Weighted clusters for the spin-1 XXZ model on the bilayer triangular lattice, J = (1, 1), Δ = 0.5

Spins 1 sit on the infinite bilayer triangular lattice. Its 2D cell has two sites (A1, A2), and A1(1,0) is A1 shifted by (1,0) cells. Each cell's seven bonds form two symmetry classes:
class 1, J₁ = 1: A1–A1(1,0), A1–A1(0,1), A1–A1(1,−1), A2–A2(1,0), A2–A2(0,1), A2–A2(1,−1) (in a layer, making separate nets)
class 2, J₂ = 1: A1–A2 (rungs, making dimers)
H = Σ J (SˣᵢSˣⱼ + SʸᵢSʸⱼ + Δ SᶻᵢSᶻⱼ) counts each bond once, with Δ = 0.5 and ħ = 1. Bound the ground-state energy per site, e.

Bounds are rounded outwards (lower ones down, upper ones up), and the levels in the term-by-term sum down. Gaps and percentages come from the printed numbers.

Let t₁, t₂ be the means of ⟨SˣSˣ + SʸSʸ⟩ over each class and z₁, z₂ those of ⟨SᶻSᶻ⟩ over each class. Then e = 3t₁ + 0.5 t₂ + 1.5 z₁ + 0.25 z₂. One bond splits by its total Sᶻ, with levels −0.25 ± √2.0625, −0.5, −1, 1, 0.5. Term by term, e ≥ −(7/2) × 1.6862 = −5.9017.

Any state bounds e from above. These repeat a unit along the given cell vectors, perhaps with commuting or disjoint gates on top, so that interval arithmetic can evaluate them on the infinite lattice.
optimized unit | repeated by | e ≤
six unentangled spins | (1,1) (1,−2) | −2 + 10⁻⁶
six spins with 21 commuting gates exp(−iθSᶻSᶻ), one a bond, in local axes | (1,1) (1,−2) | −2.1363
two 10-site and one 4-site cluster | (3,0) (2,−4) | −2.0621
two 9-site clusters joined by six 3-site gates | (3,0) (0,3) | −2.1062

For Anderson's cluster bound, spread one cell's total couplings, 6 for t₁, 1 for t₂, 3 for z₁ and 0.5 for z₂, over the matching terms in a cluster, to make an operator W. Averaged over its symmetry copies, ⟨W⟩ = 2e in the ground state, so e ≥ λ/2 for its lowest eigenvalue λ. The weights can be tuned, and other terms added with weights that cancel over equivalent places, since neither changes that average. These are five of 20 clusters tried with tuned weights, each the best trade-off of bound and simplicity in its size range, except III, picked as a weaker contrast:
I, a class-1 triangle with one of its twelve neighbours: A1, A1(1,0), A1(0,1), A2(1,0)
II, a class-1 bond with three of its ten neighbours: A1, A1(1,0), A2, A1(0,1), A1(1,−1)
III, a class-1 triangle with three of its twelve neighbours: A1, A1(1,0), A1(0,1), A2, A2(1,0), A2(0,1)
IV, A1 with six of its seven neighbours: A1, A1(−1,0), A1(0,−1), A1(−1,1), A1(0,1), A1(1,−1), A2
V, A1 with its seven neighbours: A1, A2, A1(1,0), A1(−1,0), A1(0,1), A1(0,−1), A1(1,−1), A1(−1,1)

The table has certified lower bounds on e, with the number of free weights in brackets. The gap is from a row's best bound to the best trial state's energy, relative to that energy's magnitude, 2.1363.
cluster | sites | bonds by class | equal weights | tuned weights | added one- and two-site terms | added three-site terms | gap | seconds
I | 4 | 3+1 | −2.8480 | −2.7962 (2) | −2.7211 (5) | −2.7173 (7) | 27% | 0.3
II | 5 | 5+1 | −3.0646 | −2.5179 (4) | −2.4822 (12) | −2.4696 (30) | 16% | 0.7
III | 6 | 6+3 | −2.6877 | none free | none free | none free | 26% | 0.3
IV | 7 | 9+1 | −2.8458 | −2.3462 (8) | −2.3352 (28) | −2.3303 (118) | 9.1% | 7
V | 8 | 12+1 | −2.7767 | −2.3007 (2) | −2.2939 (5) | not run | 7.4% | 2
On V, tuned weights close 74% of the gap from −2.7767 and added one- and two-site terms 1.1%. The 5 sites of II beat the 6 of III by 0.2181.

Number the sites of V from 1 to 8. Each row's terms share its weight evenly.
for | terms | equal weight | mean in a ground state of that W | tuned weight
t₁ | 1–3, 1–4, 1–5, 1–6, 1–7, 1–8 | 3 | −0.098 | 4.15
t₁ | 3–5, 3–7, 4–6, 4–8, 5–8, 6–7 | 3 | −1.097 | 1.85
t₂ | 1–2 | 1 | −1.363 | 1
z₁ | 1–3, 1–4, 1–5, 1–6, 1–7, 1–8 | 1.5 | −0.008 | 2.96
z₁ | 3–5, 3–7, 4–6, 4–8, 5–8, 6–7 | 1.5 | −0.222 | 0.04
z₂ | 1–2 | 0.5 | −0.524 | 0.5
Equal weights let t₁ be −1.097 on 3–5 but −0.098 on the equivalent 1–3. Tuning gives these two terms the weights 0.31 and 0.69, and both means become −0.517 in a mixture of the tuned W's lowest states. For total Sᶻ = 2, 3, 4, 5, 6, W's lowest levels are −4.6006, −4.6020, −4.6024, −4.5420, −4.3995, and no other sector goes below the least of them. With these rounded weights, interval Cholesky factorization proves W ≥ −4.6025, so e ≥ −2.3013. The table's −2.3007 comes from a separate certificate, with the weights tuned to seven decimals.

That optimum still tells apart operators that the lattice makes equivalent. Added terms equalize the set below, the best of up to four tried, using two of the three further free weights.
added terms | mean beforehand | weight
(Sᶻ₁)² | 0.556 | 0.45
(Sᶻ₂)² | 0.509 | −0.1
(Sᶻ₃)², (Sᶻ₄)², (Sᶻ₅)², (Sᶻ₆)², (Sᶻ₇)², (Sᶻ₈)² | 0.492 | −0.35
The six earlier weights are now 4.14, 1.86, 1, 2.94, 0.06, 0.5. With this rounding, W ≥ −4.5881, so e ≥ −2.2941, a gain of 0.0072. The table's −2.2939 comes from a separate certificate, with all five free weights tuned to seven decimals.

The best lower bound is the table's entry for V with added one- and two-site terms, whose certificate isn't printed. So −2.2939 ≤ e ≤ −2.1363, which is 0.1363 to 0.2939 below the unentangled state's −2.
uncertified mean | optimum of cluster V | best trial state | difference × coefficient in e
t₁ | −0.5154 | −0.5030 | 0.0372
t₂ | −1.1197 | −1.0387 | 0.0405
z₁ | −0.0880 | −0.0557 | 0.0485
z₂ | −0.2229 | −0.0988 | 0.0310
The last column adds up to 0.1572, which differs from cluster V's gap of 0.1576 owing to rounding.

Retuning cluster IV, without added terms, at other values of Δ gives these bounds, beside its uncertified means:
Δ | e ≥ | t₁ | t₂ | z₁ | z₂
−0.1 | −2.1421 | −0.53 | −1.16 | −0.07 | −0.17
0.1 | −2.2002 | −0.53 | −1.15 | −0.07 | −0.17
0.3 | −2.2650 | −0.53 | −1.13 | −0.09 | −0.18
0.7 | −2.4536 | −0.50 | −1.03 | −0.15 | −0.31
0.9 | −2.5912 | −0.47 | −0.94 | −0.19 | −0.40
1.3 | −2.9762 | −0.39 | −0.79 | −0.27 | −0.55
Used as a trial state at another Δ, the original ground state has energy e + (3z₁ + 0.5 z₂)(Δ − 0.5), which can't be below that row's bound. Since e ≤ −2.1363, Δ = 1.3 gives 3z₁ + 0.5 z₂ ≥ (−2.9762 + 2.1363)/0.8 ≥ −1.050 and Δ = −0.1 gives 3z₁ + 0.5 z₂ ≤ (−2.1421 + 2.1363)/(−0.6) ≤ 0.010.